The one-dimensional soft-Coulomb model of [Be–H]⁺

Four electrons on a continuous line repel by w(r) = 1/√(r² + 0.25), in atomic units. Fixed nuclei of charges 4 and 1 at x = −1.25 and 1.25 attract each with v(x) = −4/√((x + 1.25)² + 0.25) − 1/√((x − 1.25)² + 0.25). E is the lowest singlet, and E′ the lowest triplet. Nuclear repulsion is not included.

Bounds, including those on v and orbital energies, are rounded outwards (lower ones down, upper ones up). Gaps come from the printed numbers.

Cutting the line at ±10 with Neumann conditions can only lower E, and v ≥ −0.546 outside. With one, two, three or four electrons out there, their repulsion dropped and the rest bounded as below, the energy is at least −13.243 − 0.546 = −13.789, −11.192 − 2 × 0.546 = −12.284, −6.339 − 3 × 0.546 = −7.977 or −4 × 0.546 = −2.184. So a lower bound for |x| < 10 holds on the whole line, up to −13.789.

At the nuclei, v(−1.25) = −8 − 1/√6.5 = −8.392 and v(1.25) = −4/√6.5 − 2 = −3.569. Inside the cuts, orbitals 1 to 5 have energies of at least −6.339, −3.600, −2.772, −1.994, −1.372. Dropping w gives E ≥ −2 × 6.339 − 2 × 3.600 = −19.878.

A preliminary trial state gives E ≤ −14.38. Bazley's inequality w ≥ P[P(w + c)⁻¹P]⁻¹P − c holds for any projection P and shift c > 0. If P keeps the orbital products with energy under the cutoff −14.38 + 6c, all others stay at or above −14.38, and a finite matrix gives the bound. Projected singly, the pairs in the orbitals (1,1,2,2), even or odd under exchange, would trade means for harmonic means:
pair | number | ⟨w⟩ | 1/⟨1/(w + 0.15)⟩ − 0.15
(1,1) even | 1 | 1.514 | 1.396
(1,2) odd | 3 | 1.053 − 0.163 ≈ 0.890 | 0.784
(1,2) even | 1 | 1.053 + 0.163 ≈ 1.216 | 1.007
(2,2) even | 1 | 1.015 | 0.774
First order is about −19.878 + 1.514 + 3 × 0.890 + 1.216 + 1.015 ≈ −13.463. The cutoff −13.48 keeps 100 singlets and gives −14.496. The best trial state's main configurations in the first eight orbitals have these uncertified weights.
orbitals | energy | in that matrix's lowest state | in the best trial state
(1,1,2,3) | −2 × 6.339 − 3.600 − 2.772 = −19.050 | 0.3817 | 0.3866
(1,1,2,2) | −2 × 6.339 − 2 × 3.600 = −19.878 | 0.3893 | 0.3795
(1,1,2,4) | −2 × 6.339 − 3.600 − 1.994 = −18.272 | 0.1752 | 0.1736
(1,1,3,4) | −2 × 6.339 − 2.772 − 1.994 = −17.444 | 0.0236 | 0.0249
(1,2,2,3) | −6.339 − 2 × 3.600 − 2.772 = −16.311 | 0.0045 | 0.0050
(1,2,3,3) | −6.339 − 3.600 − 2 × 2.772 = −15.483 | 0.0031 | 0.0038
(1,1,3,5) | −2 × 6.339 − 2.772 − 1.372 = −16.822 | 0.0033 | 0.0034
all others | – | 0.0193 | 0.0232

Rayleigh–Ritz with walls at ±10 gives upper bounds, and gaps are relative to w's effect, 5.48.
c | cutoff | Neumann states | lower | upper | gap | time
0.15 | −13.48 | 100 | −14.50 | −14.38 | 2.2% | 0.16 s
0.5 | −11.38 | 262 | −14.445 | −14.392 | 0.97% | 0.28 s
1 | −8.38 | 957 | −14.417 | −14.396 | 0.38% | 1.3 s
So −14.417 ≤ E ≤ −14.396. Removing electrons in turn (the least spin is lowest, by Lieb–Mattis) leaves [Be–H]²⁺ in [−13.2369, −13.2310], costing 1.1591 to 1.1860, then [Be–H]³⁺ in [−11.19110, −11.19086], costing 2.03990 to 2.04604, then [Be–H]⁴⁺ in [−6.33839, −6.33838], costing 4.85247 to 4.85272.

The same method encloses the other state.
state | bound without w (inside the cuts) | main orbitals and weight | lower | upper | minus E
lowest triplet | −19.050 | (1,1,2,3), 77% | −14.236 | −14.214 | [0.160, 0.203]

Moving the two nuclei gives:
distance | nuclear repulsion | that plus E | E′ − E (≥ 0 by Lieb–Mattis)
1.5 | 4w(1.5) = 2.5298 | [−12.876, −12.839] | [0.455, 0.530]
2 | 4w(2) = 1.9403 | [−12.908, −12.873] | [0.289, 0.361]
2.5 | 4w(2.5) = 1.5689 | [−12.849, −12.827] | [0.160, 0.203]
3 | 4w(3) = 1.3152 | [−12.814, −12.779] | [0.052, 0.123]
4 | 4w(4) = 0.9923 | [−12.775, −12.738] | [0, 0.055]